Solvable potentials from below for a quadratic-plus-sextic potential in four dimensions

(a) A particle in four dimensions has H = −∇² + V with V = r⁶/2 − r²/2 (ħ²/2m = 1). E₀ < E₁ < … are its levels with angular momentum ℓ = 3. Bound the first levels from below, each by its own solvable potential, and enclose the spacing E₁ − E₀.
(b) As in (a), with V = r⁶/2 − 9r².

Bounds are rounded outwards (lower ones down, upper ones up). Percentages and bounds on E₁ − E₀ come from the rounded numbers as printed.

(a) Writing ψ = r³Yf(r), with Y a spherical harmonic, makes f a radial function in 10 dimensions, with ∇²f = f″ + 9f′/r and weight r⁹.

By the min–max principle, V ≥ V₀ + C everywhere puts each level at least C above the matching level of V₀. The best V₀ can differ for each n.

Level n = 0. The harmonic potential V₀ = 25r²/4 has levels eₙ = (5/2)(4n + 10). Since
  V − V₀ + 48/5 = r⁶/2 − 27r²/4 + 48/5 = (1/2)r²(r² − 2)² + 2(r² − 35/16)² + 19/640 ≥ 0
min–max gives E₀ ≥ 25 − 48/5 = 77/5.

Level n = 1. The harmonic potential V₀ = 9r² has levels eₙ = 3(4n + 10). Since
  V − V₀ + 16 = r⁶/2 − 19r²/2 + 16 = (r² − 5/2)²(r²/2 + 39/16) + (1/16)(r² − 7/2)² ≥ 0
min–max gives E₁ ≥ 42 − 16 = 26.

Level n = 2. With the same comparison to V₀ = 9r², min–max gives E₂ ≥ 54 − 16 = 38.

Upper bounds. The eigenvalues of H on any two-dimensional subspace, its Ritz values, lie above E₀ and E₁ in turn. Take φ = r² e^(−2r²) and the orthogonal χ = (r² − 7/4)φ. Matrix elements are taken as (g, Hh) = ∫(g′h′ + Vgh). Averaging over the normalized φ², ⟨rⁿ⁺²⟩/⟨rⁿ⟩ = (n + 14)/8, so ⟨1/r²⟩ = 2/3, ⟨r²⟩ = 7/4, ⟨r⁴⟩ = 7/2, ⟨r⁶⟩ = 63/8, ⟨r⁸⟩ = 315/16 and ⟨r¹⁰⟩ = 3465/64. Then
  (φ, Hφ) = ⟨r⁶/2 + 31r²/2 − 16 + 4/r²⟩ = 63/16 + 217/8 − 16 + 8/3 = 851/48
  (φ, Hχ) = ⟨r⁸/2 − 7r⁶/8 + 31r⁴/2 − 409r²/8 + 36 − 7/r²⟩ = 315/32 − 441/64 + 217/4 − 2863/32 + 36 − 14/3 = −179/192
  (χ, Hχ) = ⟨r¹⁰/2 − 7r⁸/4 + 545r⁶/32 − 345r⁴/4 + 4719r²/32 − 77 + 49/(4r²)⟩ = 3465/128 − 2205/64 + 34335/256 − 2415/8 + 33033/128 − 77 + 49/6 = 10829/768
  ‖χ‖² = ⟨r⁴ − 7r²/2 + 49/16⟩ = 7/2 − 49/8 + 49/16 = 7/16
The Ritz values solve (E − 851/48)(E − 1547/48) = 32041/16128, so E₀ ≤ 1199/48 − √((29/4)² + 32041/16128) < 17.6 and E₁ ≤ 1199/48 + √((29/4)² + 32041/16128) < 32.4.

So 15.4 ≤ E₀ ≤ 17.6 and 26.0 ≤ E₁ ≤ 32.4, which gives 8.4 ≤ E₁ − E₀ ≤ 17.0. Numerically (not certified) the levels are 17.49, 31.92 and 48.29, so the lower bounds 15.4, 26.0 and 38.0 miss by 14%, 41% and 71% of the first spacing.

(b) Level n = 0. The harmonic potential V₀ = 4r² has levels eₙ = 2(4n + 10). Since
  V − V₀ + 128/5 = r⁶/2 − 13r² + 128/5 = (r² − 3)²(r²/2 + 2) + (r² − 11/4)² + 3/80 ≥ 0
min–max gives E₀ ≥ 20 − 128/5 = −28/5.

Level n = 1. The harmonic potential V₀ = 4r² has levels eₙ = 2(4n + 10). Since
  V − V₀ + 205/8 = r⁶/2 − 13r² + 205/8 = (r² − 3)²(r²/2 + 5/2) + (1/2)(r² − 5/2)² ≥ 0
min–max gives E₁ ≥ 28 − 205/8 = 19/8.

Level n = 2. The harmonic potential V₀ = 9r² has levels eₙ = 3(4n + 10). Since
  V − V₀ + 343/8 = r⁶/2 − 18r² + 343/8 = (r² − 7/2)²(r²/2 + 7/2) + 3r²/8 ≥ 0
min–max gives E₂ ≥ 54 − 343/8 = 89/8.

Upper bounds. Take φ = r⁴ e^(−2r²) and the orthogonal χ = (r² − 9/4)φ. Averaging over the normalized φ², ⟨rⁿ⁺²⟩/⟨rⁿ⟩ = (n + 18)/8, so ⟨1/r²⟩ = 1/2, ⟨r²⟩ = 9/4, ⟨r⁴⟩ = 45/8, ⟨r⁶⟩ = 495/32, ⟨r⁸⟩ = 1485/32 and ⟨r¹⁰⟩ = 19305/128. Then
  (φ, Hφ) = ⟨r⁶/2 + 7r² − 32 + 16/r²⟩ = 495/64 + 63/4 − 32 + 8 = −33/64
  (φ, Hχ) = ⟨r⁸/2 − 9r⁶/8 + 7r⁴ − 223r²/4 + 96 − 36/r²⟩ = 1485/64 − 4455/256 + 315/8 − 2007/16 + 96 − 18 = −579/256
  (χ, Hχ) = ⟨r¹⁰/2 − 9r⁸/4 + 305r⁶/32 − 159r⁴/2 + 4023r²/16 − 270 + 81/r²⟩ = 19305/256 − 13365/128 + 150975/1024 − 7155/16 + 36207/64 − 270 + 81/2 = 7659/1024
  ‖χ‖² = ⟨r⁴ − 9r²/2 + 81/16⟩ = 45/8 − 81/8 + 81/16 = 9/16
The Ritz values solve (E + 33/64)(E − 851/64) = 37249/4096, so E₀ ≤ 409/64 − √((221/32)² + 37249/4096) < −1.1 and E₁ ≤ 409/64 + √((221/32)² + 37249/4096) < 14.0.

So −5.6 ≤ E₀ ≤ −1.1 and 2.3 ≤ E₁ ≤ 14.0, which gives 3.4 ≤ E₁ − E₀ ≤ 19.6. Numerically (not certified) the levels are −1.31, 13.28 and 28.79, so the lower bounds −5.6, 2.3 and 11.1 miss by 29%, 75% and 121% of the first spacing.